Stability against breakup of a biexciton with hole masses 2 and 1 and electron masses 3 and 2

Four point charges move in continuous three-dimensional space, with H = Σ pᵢ²/2mᵢ + Σᵢ<ⱼ qᵢqⱼ/rᵢⱼ and ħ = 1. Particles 1 to 4 have charges −1, +1, −1, +1 and masses 3, 2, 2, 1. E is the bottom of the spectrum, at zero total momentum. Labels such as 12 name groups of particles. Is there a bound state, and by how much?

All bounds are rounded outwards (lower ones down, upper ones up), with T and the required −V rounded up. Percentages come from the printed numbers and, except the first trial function's, are rounded down.

By the HVZ theorem the continuum starts at the lowest breakup into two fragments. A trial energy proves binding only against lower bounds on those. A fragment with no attraction counts as 0, and a pair with attraction −g/r and ν = 1/mᵢ + 1/mⱼ has −g²/(2ν). Triples are bounded below by a verified local energy (Barta) or by their pairs. Upper bounds come from Gaussians or from their own breakups. Rounded outwards:
12: g = 1, ν = 5/6, energy −0.6
14: g = 1, ν = 4/3, energy −0.375
23: g = 1, ν = 1, energy −0.5
34: g = 1, ν = 1.5, energy [−0.33334, −0.33333]
123: [−0.60329, −0.60044], at least 0.073% below its pair 12
124: [−0.60085, −0.60000], not shown to be below its pair 12
134: [−0.38386, −0.38134], at least 1.6% below its pair 14
234: [−0.50078, −0.50000], not shown to be below its pair 23

The breakups are:
fragments | their charges | energy
12 + 34 | 0, 0 | [−0.93334, −0.93333]
14 + 23 | 0, 0 | −0.875
123 + 4 | −1, +1 | [−0.60329, −0.60044]
124 + 3 | +1, −1 | [−0.60085, −0.60000]
234 + 1 | +1, −1 | [−0.50078, −0.50000]
134 + 2 | −1, +1 | [−0.38386, −0.38134]
13 + 24 | −2, +2 | 0
The lowest is 12 + 34.

A first trial function is exp(−Σ aᵢⱼrᵢⱼ²), with a₁₂ = 0.41, a₁₄ = 0.0011, a₂₃ = 0.0019, a₃₄ = 0.13 and the rest zero. Its kinetic energy is (3/2)Σaν ≈ (3/2)(0.41 × 5/6 + 0.0011 × 4/3 + 0.0019 × 1 + 0.13 × 1.5) ≈ 0.810. Each ⟨1/r⟩ is √(8/(πΩ)), where Ω is the pair's resistance in a network of conductances aᵢⱼ: Ω₁₂ = 2.435, Ω₁₃ = 335.3, Ω₁₄ = 337.4, Ω₂₃ = 334.7, Ω₂₄ = 336.7, Ω₃₄ = 7.651. The potential energy is −1.023 + 0.08715 − 0.08688 − 0.08723 + 0.08697 − 0.5769 ≈ −1.600. The total, about −0.790, is 15% short of −0.93334.

Sums of such Gaussians, with every aᵢⱼ locally optimized as a random search adds terms, under a growing cap on their widths, give in ball arithmetic the upper bounds U. Margins are relative, and rounded down.
Gaussians | U | margin below −0.93334 | seconds
1 | −0.787 | −15.7% | 0.05
3 | −0.900 | −3.58% | 0.2
8 | −0.927 | −0.680% | 0.5
20 | −0.93314 | −0.0215% | 1.1
60 | −0.94261 | 0.993% | 2.3
200 | −0.94356 | 1.09% | 10
With one Gaussian, this search didn't improve on the function above.

U first passes −0.93334 with 60 Gaussians. The system is bound, by at least 0.0102. A separate splitting of H into triples gives E ≥ −1.0552, so the binding energy is at most 0.122.

In the last trial state (⟨1/r⟩ is rounded so as to raise the energy, and ⟨r⟩ is uncertified):
pairs | qᵢqⱼ | ⟨1/r⟩ | ⟨r⟩ | ⟨r⟩ of the pair alone
12 | −1 | 1.0354 | 1.57 | 1.25
13 | +1 | 0.36936 | 3.86 | –
14 | −1 | 0.43930 | 3.83 | 2.00
23 | −1 | 0.52161 | 3.54 | 1.50
24 | +1 | 0.34748 | 4.11 | –
34 | −1 | 0.60756 | 2.47 | 2.25
Its potential energy is thus V ≤ −1.8870, and its kinetic energy is found to be T ≤ 0.63375/m₁ + 0.67374/m₂ + 0.31032/m₃ + 0.24030/m₄. For other masses the same state, best dilated, gives E ≤ −V²/(4T). That proves binding if it's below each breakup whose fragments don't have opposite charges, since a 1/r tail binds any that do. For example:
change | T | E ≤ | those breakups ≥ | verdict
m₁ × 0.8 | 0.99640 | −0.8934 | −0.8788 (12 + 34) | bound
m₁ × 1.25 | 0.90133 | −0.9876 | −0.9856 (12 + 34) | bound
m₂ × 0.8 | 1.0278 | −0.8661 | −0.8551 (12 + 34) | bound
m₂ × 1.25 | 0.87621 | −1.0159 | −1.0152 (12 + 34) | bound
m₃ × 0.8 | 0.98237 | −0.9061 | −0.9077 (12 + 34) | undecided
m₃ × 1.25 | 0.91255 | −0.9754 | −0.9572 (12 + 34) | bound
m₄ × 0.8 | 1.0037 | −0.8869 | −0.8858 (12 + 34) | bound
m₄ × 1.25 | 0.89552 | −0.9940 | −0.9847 (12 + 34) | bound
At the original masses it's enough that −V ≥ 1.8769 > √(4 × 0.94358 × 0.93334). The repulsions add up to at most 0.7169 and can only raise thresholds, so they could all be 1.4% stronger.

Suppose that only one level of the trial state's symmetry lay below ρ = −0.93334, which isn't proved. With the state's variance of 0.0351 and ρ − U ≥ 0.0102, Temple's inequality would give E ≥ −0.943569 − 0.0351/0.0102 ≥ −4.39, no better than −1.0552. A further calculation, which weights the residual by the inverse kinetic energy (Lehmann and Goerisch), would give −0.9544. Without the hypothesis, this shows only that some level lies between that value and ρ.